The best order of 7 unequal ions in a linear harmonic trap

7 classical particles move on the x axis: 4 of kind A (charge q = 1, trap energy 0.5x² − 0.2x), 2 of kind B (charge q = 4, trap energy 2x² − 2x) and 1 of kind C (charge q = 4, trap energy 2x² − 0.8x). A pair at distance r adds qq′/r. Find the order in the ground state, and enclose its energy E₀.

Bounds, including the cost of other orders, are rounded outwards (lower ones down, upper ones up), and the closest rival's energy down and its slack up. Percentages come from the printed bounds.

In a fixed order each pair energy is convex in x′ − x, so it lies above its tangent at trial positions, a constant force qq′/r². The particles then decouple. With G the net force on one from the others and the linear term, minimizing kx²/2 − Gx, where k = q, gives E ≥ E_trial − Σ (kx − G)²/(2k) for that whole order. Take AAACABB at −3.17, −2.42, −1.77, −0.75, 0.21, 1.19, 2.75. For each later particle, a row gives the distance, the pair energy and the force on that particle.
A₁ | 0.75, 1.33333, 1.7778 | 1.4, 0.71429, 0.5102 | 2.42, 1.65289, 0.683 | 3.38, 0.29586, 0.0875 | 4.36, 0.91743, 0.2104 | 5.92, 0.67568, 0.1141
A₂ | 0.65, 1.53846, 2.3669 | 1.67, 2.39521, 1.4343 | 2.63, 0.38023, 0.1446 | 3.61, 1.10803, 0.3069 | 5.17, 0.77369, 0.1497
A₃ | 1.02, 3.92157, 3.8447 | 1.98, 0.50505, 0.2551 | 2.96, 1.35135, 0.4565 | 4.52, 0.88496, 0.1958
C₄ | 0.96, 4.16667, 4.3403 | 1.94, 8.24742, 4.2512 | 3.5, 4.57143, 1.3061
A₅ | 0.98, 4.08163, 4.1649 | 2.54, 1.5748, 0.62
B₆ | 1.56, 10.25641, 6.5746
particle | G | kx | slack
A₁ | −3.183 | −3.17 | 8.5×10⁻⁵
A₂ | −2.4246 | −2.42 | 1.1×10⁻⁵
A₃ | −1.675 | −1.77 | 0.0045
C₄ | −3.1356 | −3 | 0.0023
A₅ | 0.2426 | 0.21 | 0.00053
B₆ | 4.8153 | 4.76 | 0.00038
B₇ | 10.9603 | 11 | 0.00020
The rows' pair energies sum to 5.58948 + 6.19562 + 6.66293 + 16.98552 + 5.65643 + 10.25641, and the trap adds 22.77335. The minimum for AAACABB is therefore in [74.1117, 74.1198].

trial for AAACABB | lower | upper | gap/E₀
equal spacing 1 from −3.6, matched to the equilibrium | 41 | 78 | 50%
equilibrium rounded to 0.1 | 73.46 | 74.18 | 0.97%
equilibrium rounded to 0.01 | 74.1117 | 74.1198 | 0.011%
equilibrium rounded to 0.001 | 74.119144 | 74.119221 | 0.00010%

The closest rival, AAAACBB, taken at −3.22, −2.48, −1.85, −1.26, −0.3, 1.16, 2.73, has the unbalanced forces 0.0101, 0.0238, −0.0675, −0.0096, 0.0672, 0.0099, 0.0162, so it can't go below its energy less its slack, 74.1492 − 0.0033 = 74.1459. Certifying all 105 orders at their equilibria, in interval arithmetic, took 0.2 s. The table has the lowest 14 and the highest two.
rank | order | spacings | E, at least
1 | AAACABB | 0.75, 0.65, 1.01, 0.96, 0.98, 1.56 | 74.119216
2 | AAAACBB | 0.74, 0.63, 0.59, 0.96, 1.46, 1.57 | 74.1489
3 | AAACBBA | 0.76, 0.66, 1.03, 1.47, 1.50, 1.27 | 74.1604
4 | AACABBA | 0.79, 1.11, 0.98, 0.98, 1.48, 1.26 | 74.329
5 | AAACBAB | 0.75, 0.66, 1.02, 1.45, 0.98, 1.07 | 74.430
6 | AACAABB | 0.78, 1.10, 0.93, 0.56, 0.94, 1.55 | 74.485
7 | AACABAB | 0.79, 1.11, 0.98, 0.97, 0.97, 1.06 | 74.615
8 | AACBABA | 0.79, 1.12, 1.47, 0.95, 1.01, 1.25 | 74.768
9 | AACBBAA | 0.79, 1.13, 1.49, 1.45, 1.08, 0.77 | 74.836
10 | ACAABBA | 1.30, 0.96, 0.57, 0.94, 1.47, 1.26 | 74.950
11 | ACAAABB | 1.29, 0.94, 0.54, 0.53, 0.92, 1.54 | 75.19
12 | ACABABA | 1.31, 1.01, 0.98, 0.94, 1.00, 1.25 | 75.20
13 | AACBAAB | 0.79, 1.12, 1.46, 0.91, 0.57, 1.02 | 75.22
14 | ACAABAB | 1.29, 0.96, 0.56, 0.93, 0.96, 1.06 | 75.24
104 | BABAAAC | 1.00, 0.96, 0.85, 0.51, 0.53, 0.95 | 83.17
105 | BBAAAAC | 1.48, 0.84, 0.49, 0.49, 0.52, 0.94 | 84.13
The first equilibrium's energy is at most 74.119217. So 74.119216 ≤ E₀ ≤ 74.119217, and the ground state is AAACABB. Any other order costs at least 0.029 more, about 0.039% of E₀.